The scattering length of the tail 1/r⁶ + 4/r⁹ outside a hard core in the s wave, bounded by its Born series

In the continuum in three dimensions, H = −∇² + g v(r) (ħ = 1, mass ½), with v(r) = 1/r⁶ + 4/r⁹ outside a hard core at r = 1, where the wavefunction vanishes. At zero energy and ℓ = 0 the radial function R approaches 1 − a/r. How tightly do N Born terms confine a at g = −11.7 and g = 80, and what changes with ℓ = 1?

Bounds are rounded outwards (lower ones down, upper ones up), as is the limit on the eigenvalues x, but coefficients in formulas go to the nearest. Percentages, except shares of μ, come from the printed numbers.

Expand r R = Σ(−g)ⁿfₙ from the free solution f₀ = r − 1. Later orders are bounded and solve −fₙ₊₁″ = v fₙ with fₙ₊₁(1) = 0. Then a = 1 + m₀g − m₁g² + m₂g³ − …, with mₙ = fₙ₊₁(∞).

v f₀ = 1/r⁵ − 1/r⁶ + 4/r⁸ − 4/r⁹
f₁ = 2/35 − 1/(12r³) + 1/(20r⁴) − 2/(21r⁶) + 1/(14r⁷)
m₀ = 2/35 ≈ 0.05714286
v f₁ = 2/(35r⁶) + 61/(420r⁹) + 1/(20r¹⁰) − 3/(7r¹²) + 19/(70r¹³) − 8/(21r¹⁵) + 2/(7r¹⁶)
f₂ = 45061/12612600 − 1/(350r⁴) − 61/(23520r⁷) − 1/(1440r⁸) + 3/(770r¹⁰) − 19/(9240r¹¹) + 4/(1911r¹³) − 1/(735r¹⁴)
m₁ = 45061/12612600 ≈ 0.003572697
m₂ ≈ 0.0002703723, m₃ ≈ 0.00002103130, m₄ ≈ 1.644599×10⁻⁶, m₅ ≈ 1.287463×10⁻⁷, m₆ ≈ 1.008123×10⁻⁸

These are moments of a positive measure μ on the eigenvalues x of the Birman–Schwinger kernel K = √v (−∇²)⁻¹ √v, and a − 1 = ∫ g dμ/(1 + gx). Here Tr K = 17/140 ≈ 0.12143 and Tr K² = 113/17325 ≈ 0.0065224, which exceeds each x², so 0 < x < 1/12.3. For g > −12.3, Jensen's inequality for dμ shows that 1 + (2g/35)/(1 + 45061g/720720) is below a for repulsion and above it for attraction. For x dμ it gives a ≤ 1 + 2g/35 − 0.00357270g²/(1 + 0.0756774g). For (1 − 12.3x)dμ, whose mean is (m₁ − 12.3m₂)/(m₀ − 12.3m₁) ≈ 0.0187229, it gives a ≥ 1 + 0.0171477g/(1 + 0.0187229g) + 0.0399952g/(1 + 10g/123). With m₀m₂ − m₁² ≈ 2.6857×10⁻⁶, m₀m₃ − m₁m₂ ≈ 2.3583×10⁻⁷ and m₁m₃ − m₂² ≈ 2.0373×10⁻⁹, the two-point Gauss rule sharpens the first formula to 1 + (2g/35 + 0.00144503g²)/(1 + 0.0878102g + 0.000758574g²). Decimals are shown rounded, while these formulas, the Born sums and the bounds use unrounded ones. The tables use such rules for N moments, fixing nodes at the ends of the range as needed (Radau, Lobatto), and gaps are relative to a − 1 as found by direct integration.

At g = −11.7 the sector has no bound state, since 11.7 < 12.3:
N | Born sum | lower | upper | gap
1 | 0.3314 | −12.71 | 0.34 | 208%
2 | −0.1576 | −9.70 | −1.49 | 131%
3 | −0.5907 | −8.85 | −3.93 | 78%
4 | −0.9848 | −8.22 | −5.15 | 49%
5 | −1.345 | −6.56 | −5.2777 | 20%
6 | −1.676 | −5.43 | −5.28611 | 2.3%
7 | −1.978 | −5.2920 | −5.286407 | 0.089%
Direct integration (uncertified) gives −5.286418, so the four-term sum misses by 68% and the Gauss rule by 2.2%.

At g = 80 the series diverges, its radius being below m₀/m₁ ≈ 15.99:
N | Born sum | lower | upper | gap
1 | 5.571 | 1.60 | 5.58 | 359%
2 | −17.29 | 1.76 | 2.53 | 69%
3 | 121.1 | 1.97 | 2.34 | 33%
4 | −740.3 | 2.072 | 2.24 | 15%
5 | 4649 | 2.081 | 2.121 | 3.6%
6 | −29100 | 2.1085 | 2.1182 | 0.87%
7 | 182300 | 2.1088 | 2.11024 | 0.13%
Direct integration (uncertified) gives 2.11000, so the upper bound has 77% of the slack at N = 4.

With ℓ = 1, R approaches r − a/r², r²R = Σ(−g)ⁿfₙ, f₀ = r³ − 1 and −fₙ₊₁″ + 2fₙ₊₁′/r = v fₙ with fₙ₊₁(1) = 0:
v f₀ = 1/r³ + 3/r⁶ − 4/r⁹
f₁ = 3/10 − 1/(4r) − 3/(28r⁴) + 2/(35r⁷)
m₀ = 3/10 = 0.3
v f₁ = 3/(10r⁶) − 1/(4r⁷) + 6/(5r⁹) − 31/(28r¹⁰) − 13/(35r¹³) + 8/(35r¹⁶)
f₂ = 1983/261800 − 3/(280r⁴) + 1/(160r⁵) − 3/(175r⁷) + 31/(2464r⁸) + 13/(5390r¹¹) − 4/(4165r¹⁴)
m₁ = 1983/261800 ≈ 0.007574484
v f₂ = 1983/(261800r⁶) + 1983/(65450r⁹) − 3/(280r¹⁰) + 1/(160r¹¹) − 3/(50r¹³) + 463/(12320r¹⁴) − 12/(175r¹⁶) + 1137/(21560r¹⁷) + 398/(45815r²⁰) − 16/(4165r²³)
f₃ = 62873/164934000 − 1983/(7330400r⁴) − 1983/(4581500r⁷) + 3/(24640r⁸) − 1/(17280r⁹) + 3/(7700r¹¹) − 463/(2217600r¹²) + 6/(20825r¹⁴) − 379/(1940400r¹⁵) − 199/(8659035r¹⁸) + 2/(262395r²¹)
m₂ = 62873/164934000 ≈ 0.0003812010
m₃ ≈ 0.00002056734
Now Tr K = 13/140 ≈ 0.092857 and Tr K² = 431/130900 ≈ 0.0032926, so 0 < x < 1/17.4. For g > −17.4, 1 + 0.186356g/(1 + 0.00559789g) + 0.113644g/(1 + 5g/87) ≤ a ≤ 1 + 3g/10 − (1983g²/261800)/(1 + 62873g/1249290). At g = −11.7 that is −5.40 ≤ a ≤ −5.03, around the integrated −5.233, a gap of 5.9% instead of 78%. The Gauss rule 1 + (3g/10 + 0.00970722g²)/(1 + 0.0576057g + 0.000183774g²) gives a ≤ −5.211. Numerically, the largest x is 1/18.20 instead of 1/12.77, and its share of μ 41% instead of 77%.